Gap of an XYZ ferromagnet at its factorizing field on the Shastry–Sutherland lattice

Spins ½ sit on the Shastry–Sutherland lattice (each site has 4 axial bonds and 1 diagonal bond). H sums a term h over the bonds: P + 3Q on axial bonds and 2P + 6Q on diagonal bonds, where P projects on 2|↑↑⟩ − 3|↓↓⟩ and Q on the singlet. Bound the least nonzero level Δ in the limit of large tori.

All bounds are rounded outwards (lower ones down, upper ones up). The percentage width comes from the printed bounds.

In Pauli matrices, h = 1 − (51/52)XX′ − (27/52)YY′ − (1/2)ZZ′ − (5/52)(Z + Z′) on axial bonds and h = 2 − (51/26)XX′ − (27/26)YY′ − ZZ′ − (5/26)(Z + Z′) on diagonal bonds. The two uniform products of |↑⟩ ± (√6/3)|↓⟩ have zero energy, and overlap by 1/5 per site.

Upper bounds. Call one ground state's spin 0 and the orthogonal spin 1. Then h on axial bonds gives 01 the energy 51/26 and 11 the energy 1/13, with amplitude −27/26 for 01 ↔ 10 and −√6/13 for 01 ↔ 11; h on diagonal bonds gives 01 the energy 51/13 and 11 the energy 2/13, with amplitude −27/13 for 01 ↔ 10 and −2√6/13 for 01 ↔ 11. Waves of a few flips become orthogonal to both ground states on large tori. One flip spread evenly over all sites costs 4 × 12/13 + 1 × 24/13 = 72/13. The normalized uniform waves of one flip, two on axial bonds and two on diagonal bonds have the matrix [[72/13,−4√3/13,−4√3/13], [−4√3/13,229/13,−27/13], [−4√3/13,−27/13,206/13]], whose lowest level gives Δ ≤ 5.48. Bloch waves of all configurations within 1, 2 moves of one flip (14, 68 per cell, 0.05 s) give 5.48, 5.47, and 99.0% of the best one's weight is on single flips. Allowing up to 4 moves gains nothing in the first 3 digits.

Lower bounds come from H² ≥ γH. In H², products of disjoint bonds are ≥ 0, and adjacent ones obey {h,h′} ≥ −c(h + h′), with c set by the worse parity sector of three spins:
axial then axial, on ↓↑↑, ↑↓↑, ↑↑↓, ↓↓↓: h + h′ = [[47,−39,0,−12], [−39,78,−39,0], [0,−39,47,−12], [−12,0,−12,36]]/26, {h,h′} = [[624,−1833,1665,−684], [−1833,3042,−1833,936], [1665,−1833,624,−684], [−684,936,−684,648]]/676, c = 0.8519 ≤ 0.852
axial then diagonal, on ↓↑↑, ↑↓↑, ↑↑↓, ↓↓↓: h + h′ = [[55,−39,0,−24], [−39,117,−78,0], [0,−78,86,−12], [−24,0,−12,54]]/26, {h,h′} = [[624,−1833,1665,−684], [−1833,3042,−1833,936], [1665,−1833,624,−684], [−684,936,−684,648]]/338, c = 1.2174 ≤ 1.218
Also h ≤ h² ≤ 3h on axial bonds and 2h ≤ h² ≤ 6h on diagonal bonds. So the weakest bonds, the diagonal ones, are left with γ = 2 − 8 × 1.218 ≈ −7.7, which proves nothing.

Knabe's argument squares the star of bonds at each site, which counts each adjacent pair once and each h² twice. The star of 5 has gap ≥ 1.416. Then the weakest bonds, the diagonal ones, are left with γ = 1.416 + 1.416 − 6 ≈ −3.2, which proves nothing.
The triangles of bonds have gap ≥ 2.084 (a root of 338x² − 2639x + 4032). Square each instead, correct the count of h², and pay c for the adjacent pairs left over. Then the weakest bonds, the diagonal ones, are left with γ = 2 × 2.084 − 6 − 4 × 1.218 ≈ −6.7, which proves nothing.

A semidefinite program instead splits H² − γH, sharing out its nearby products and each P and Q among clusters so that every cluster's operator is ≥ 0:
clusters added | shapes so far | unknown weights | Δ ≥ | seconds
three connected sites | 4 | 12 | fails (≈ −0.29) | 0.03
a site with its neighbours and all their mutual bonds | 5 | 38 | 2.85 | 0.1
loops of 3 and 4 sites | 6 | 42 | 3.80 | 0.1
all connected sets of 4 | 20 | 171 | 3.80 | 0.3
all connected sets of 5 | 72 | 1005 | 5.09 | 3
Without the products of disjoint bonds, the last row would give 2.38.

So 5.09 ≤ Δ ≤ 5.47, a width of 6.9% of the upper bound.